Local energies for the spin-1 XXZ model on the complete bipartite graph of 2 + 4 sites

The bonds ⟨ij⟩ are 1–3, 1–4, 1–5, 1–6, 2–3, 2–4, 2–5, 2–6. H = Σ J [SᵢˣSⱼˣ + SᵢʸSⱼʸ + Δ SᵢᶻSⱼᶻ], in the sector whose total Sᶻ is N below its maximum. Enclose the lowest eigenvalue E₀ for
  (a) N = 6; J = 2; Δ = −1/2
  (b) N = 6; J = 2; Δ = 1
  (c) N = 6; J = 2; Δ = 4

Bounds are rounded outwards (lower ones down, upper ones up). Percentages come from the rounded numbers as printed.

(a) Turn sites 1 and 2 by π about z, which reverses the sign of the transverse terms (Marshall). Label each site by its number m of steps down from Sᶻ = 1, and write each coefficient as ψ times the root of the product of the binomial coefficients C(2, m). No off-diagonal element is positive, so by Perron–Frobenius some ground state is nonnegative and has every symmetry. Up to the site permutations (3 4 5 6), (1 2) and (3 4), and flipping all spins, the amplitudes (with their weights) are ψ₁ on 222000 (8), ψ₂ on 221100 (48), ψ₃ on 212100 (192), ψ₄ on 211110 (256), ψ₅ on 202200 (12), ψ₆ on 202110 (96), ψ₇ on 201111 (32), ψ₈ on 112200 (24), ψ₉ on 112110 (192), ψ₁₀ on 111111 (64). The weight w counts the configurations that share an amplitude, times that product. H is symmetric for the squared norm Σ wψ², and ⟨H⟩ = Σ wψ(Hψ)/Σ wψ². On the amplitudes, H acts as
  (Hψ)₁ = 4ψ₁ − 24ψ₃
  (Hψ)₂ = 4ψ₂ − 8ψ₃ − 16ψ₄
  (Hψ)₃ = −ψ₁ − 2ψ₂ + ψ₃ − ψ₅ − 4ψ₆ − 2ψ₈ − 8ψ₉
  (Hψ)₄ = −3ψ₂ + ψ₄ − 3ψ₆ − 2ψ₇ − 6ψ₉ − 4ψ₁₀
  (Hψ)₅ = −16ψ₃
  (Hψ)₆ = −8ψ₃ − 8ψ₄
  (Hψ)₇ = −16ψ₄
  (Hψ)₈ = −16ψ₃
  (Hψ)₉ = −8ψ₃ − 8ψ₄
  (Hψ)₁₀ = −16ψ₄
The row sums are −20, −20, −17, −17, −16, −16, −16, −16, −16, −16, so E₀ ≥ −20 (Gershgorin).

For any positive ψ, the lowest level is a weighted average of the entry-by-entry ratios Hψ/ψ, as the overlap of ψ with that nonnegative ground state shows. So the least ratio is a lower bound (Barta), while ⟨H⟩ is an upper bound. ψ = (6, 6, 5, 5, 5, 5, 5, 5, 5, 5) gives Hψ = (−96, −96, −88, −88, −80, −80, −80, −80, −80, −80), with ratios −16, −16, −17.6, −17.6, −16, −16, −16, −16, −16, −16. The least gives E₀ ≥ −88/5 = −17.6, and ⟨H⟩ = (−4608 − 27648 − 84480 − 112640 − 4800 − 38400 − 12800 − 9600 − 76800 − 25600)/(288 + 1728 + 4800 + 6400 + 300 + 2400 + 800 + 600 + 4800 + 1600) ≤ −16.7556.

ψ = (20, 20, 17, 17, 16, 16, 16, 16, 16, 16) gives Hψ = (−328, −328, −283, −283, −272, −272, −272, −272, −272, −272), with ratios of about −16.4, −16.4, −16.65, −16.65, −17, −17, −17, −17, −17, −17. The least gives E₀ ≥ −17, and ⟨H⟩ = (−52480 − 314880 − 923712 − 1231616 − 52224 − 417792 − 139264 − 104448 − 835584 − 278528)/(3200 + 19200 + 55488 + 73984 + 3072 + 24576 + 8192 + 6144 + 49152 + 16384) = −3237/193 ≤ −16.7720.

Hence −17 ≤ E₀ ≤ −16.7720, a gap of 1.4% of the trial energy's depth below the best unsymmetrized configuration (at 0). Numerically (uncertified) E₀ ≈ −16.7739, so the lower bound has over 99% of the slack.

(b) Now
  (Hψ)₁ = −8ψ₁ − 24ψ₃
  (Hψ)₂ = −8ψ₂ − 8ψ₃ − 16ψ₄
  (Hψ)₃ = −ψ₁ − 2ψ₂ − 2ψ₃ − ψ₅ − 4ψ₆ − 2ψ₈ − 8ψ₉
  (Hψ)₄ = −3ψ₂ − 2ψ₄ − 3ψ₆ − 2ψ₇ − 6ψ₉ − 4ψ₁₀
  (Hψ)₅ = −16ψ₃
  (Hψ)₆ = −8ψ₃ − 8ψ₄
  (Hψ)₇ = −16ψ₄
  (Hψ)₈ = −16ψ₃
  (Hψ)₉ = −8ψ₃ − 8ψ₄
  (Hψ)₁₀ = −16ψ₄
The row sums are −32, −32, −20, −20, −16, −16, −16, −16, −16, −16, so E₀ ≥ −32.

ψ = (5, 5, 3, 3, 3, 3, 3, 3, 3, 3) gives Hψ = (−112, −112, −66, −66, −48, −48, −48, −48, −48, −48), with ratios −22.4, −22.4, −22, −22, −16, −16, −16, −16, −16, −16. The least gives E₀ ≥ −112/5 = −22.4, and ⟨H⟩ = (−4480 − 26880 − 38016 − 50688 − 1728 − 13824 − 4608 − 3456 − 27648 − 9216)/(200 + 1200 + 1728 + 2304 + 108 + 864 + 288 + 216 + 1728 + 576) = −6448/329 ≤ −19.5987.

ψ = (10, 10, 5, 5, 4, 4, 4, 4, 4, 4) gives Hψ = (−200, −200, −100, −100, −80, −80, −80, −80, −80, −80), and the ratios are all equal, so E₀ = −20.

(c) Now
  (Hψ)₁ = −32ψ₁ − 24ψ₃
  (Hψ)₂ = −32ψ₂ − 8ψ₃ − 16ψ₄
  (Hψ)₃ = −ψ₁ − 2ψ₂ − 8ψ₃ − ψ₅ − 4ψ₆ − 2ψ₈ − 8ψ₉
  (Hψ)₄ = −3ψ₂ − 8ψ₄ − 3ψ₆ − 2ψ₇ − 6ψ₉ − 4ψ₁₀
  (Hψ)₅ = −16ψ₃
  (Hψ)₆ = −8ψ₃ − 8ψ₄
  (Hψ)₇ = −16ψ₄
  (Hψ)₈ = −16ψ₃
  (Hψ)₉ = −8ψ₃ − 8ψ₄
  (Hψ)₁₀ = −16ψ₄
The row sums are −56, −56, −26, −26, −16, −16, −16, −16, −16, −16, so E₀ ≥ −56.

ψ = (4, 4, 1, 1, 1, 1, 1, 1, 1, 1) gives Hψ = (−152, −152, −35, −35, −16, −16, −16, −16, −16, −16), with ratios −38, −38, −35, −35, −16, −16, −16, −16, −16, −16. The least gives E₀ ≥ −38, and ⟨H⟩ = (−4864 − 29184 − 6720 − 8960 − 192 − 1536 − 512 − 384 − 3072 − 1024)/(128 + 768 + 192 + 256 + 12 + 96 + 32 + 24 + 192 + 64) = −32.

ψ = (13, 13, 2, 2, 1, 1, 1, 1, 1, 1) gives Hψ = (−464, −464, −70, −70, −32, −32, −32, −32, −32, −32), with ratios of about −35.69, −35.69, −35, −35, −32, −32, −32, −32, −32, −32. The least gives E₀ ≥ −464/13 ≥ −35.6924, and ⟨H⟩ = (−48256 − 289536 − 26880 − 35840 − 384 − 3072 − 1024 − 768 − 6144 − 2048)/(1352 + 8112 + 768 + 1024 + 12 + 96 + 32 + 24 + 192 + 64) = −4928/139 ≤ −35.4532.

Hence −35.6924 ≤ E₀ ≤ −35.4532, a gap of 6.9% of the trial energy's depth below the best unsymmetrized configuration (at −32). Numerically E₀ ≈ −35.4764, so the lower bound has 90% of the slack.